The zero-point energy of springs on a graph of six sites and nine bonds

Each site has a position x and a momentum p = −i∂/∂x. Enclose the lowest eigenvalue E₀ of
  2H = Σ pᵢ² + 3x₁² + 4x₂² + 4x₃² + 2x₄² + 4x₅² + 3x₆² + (x₁ − x₂)² + 4(x₁ − x₃)² + 4(x₁ − x₄)² + 2(x₂ − x₄)² + 2(x₂ − x₅)² + (x₃ − x₅)² + 4(x₃ − x₆)² + (x₄ − x₅)² + (x₅ − x₆)²

Bounds are rounded outwards (lower ones down, upper ones up), and the rounded matrix W has its diagonal lowered where the proof needs it. Percentages come from the rounded numbers as printed.

The potential is xᵀKx/2, with K = [[12, −1, −4, −4, 0, 0], [−1, 9, 0, −2, −2, 0], [−4, 0, 13, 0, −1, −4], [−4, −2, 0, 9, −1, 0], [0, −2, −1, −1, 9, −1], [0, 0, −4, 0, −1, 8]]. Dropping the springs gives E₀ ≥ 3 + √2/2 + √3 ≥ 5.4391, and a product of Gaussians gives E₀ ≤ ½Σ√Kᵢᵢ = 9/2 + √2 + √3 + √13/2 ≤ 9.4491. The exact answer is ½ tr √K, so let W be a rounded, symmetric √K. With A = ∇ + Wx and R = K − W², 2H = A†·A + ΣWᵢᵢ + xᵀRx. If R is diagonally dominant then R ⪰ 0, and ½ tr W is a lower bound. The energy of the state exp(−xᵀWx/2) exceeds that by ¼ tr(RW⁻¹), which is at most (tr R)/(4w) if W ⪰ w > 0.

Keeping only the diagonal and the bonds, take W = [[3.1, −0.2, −0.6, −0.7, 0, 0], [−0.2, 2.8, 0, −0.4, −0.4, 0], [−0.6, 0, 3.3, 0, −0.2, −0.7], [−0.7, −0.4, 0, 2.7, −0.2, 0], [0, −0.4, −0.2, −0.2, 2.8, −0.2], [0, 0, −0.7, 0, −0.2, 2.5]].
Then R = [[1.5, −0.1, −0.16, −0.02, −0.34, −0.42], [−0.1, 0.8, −0.2, −0.02, 0.16, −0.08], [−0.16, −0.2, 1.22, −0.46, 0.08, 0.02], [−0.02, −0.02, −0.46, 1.02, −0.06, −0.04], [−0.34, 0.16, 0.08, −0.06, 0.88, −0.08], [−0.42, −0.08, 0.02, −0.04, −0.08, 1.22]], whose diagonal dominates by 0.46, 0.24, 0.3, 0.42, 0.16, 0.58. So E₀ ≥ 8.6. Gershgorin's discs give w = 1.4, and E₀ ≤ 8.6 + 6.64/(4·1.4) = 137/14 ≤ 9.7858, which does not improve on the earlier upper bound.

Take W = [[3.25, −0.2, −0.6, −0.65, −0.05, −0.05], [−0.2, 2.85, −0.05, −0.4, −0.35, 0], [−0.6, −0.05, 3.35, −0.05, −0.2, −0.65], [−0.65, −0.4, −0.05, 2.75, −0.2, −0.05], [−0.05, −0.35, −0.2, −0.2, 2.9, −0.2], [−0.05, 0, −0.65, −0.05, −0.2, 2.6]].
Then R = [[0.61, −0.0875, −0.125, −0.2225, −0.0225, −0.14], [−0.0875, 0.5525, 0.1, 0.0375, −0.0875, −0.1325], [−0.125, 0.1, 0.95, −0.1775, 0.0625, −0.205], [−0.2225, 0.0375, −0.1775, 0.81, −0.0625, 0.1625], [−0.0225, −0.0875, 0.0625, −0.0625, 0.345, −0.0425], [−0.14, −0.1325, −0.205, 0.1625, −0.0425, 0.7725]], whose diagonal dominates by 0.0125, 0.1075, 0.28, 0.1475, 0.0675, 0.09. So E₀ ≥ 8.85. Gershgorin's discs give w = 1.4, and E₀ ≤ 8.85 + 4.04/(4·1.4) = 67/7 ≤ 9.5715, which does not improve on the earlier upper bound.

Hence 8.85 ≤ E₀ ≤ 9.4491, a gap of 15% of the upper bound on what the springs add (9.4491 − 5.4391 = 4.01). Numerically (uncertified) E₀ ≈ 9.1847, so the lower bound has 56% of the slack.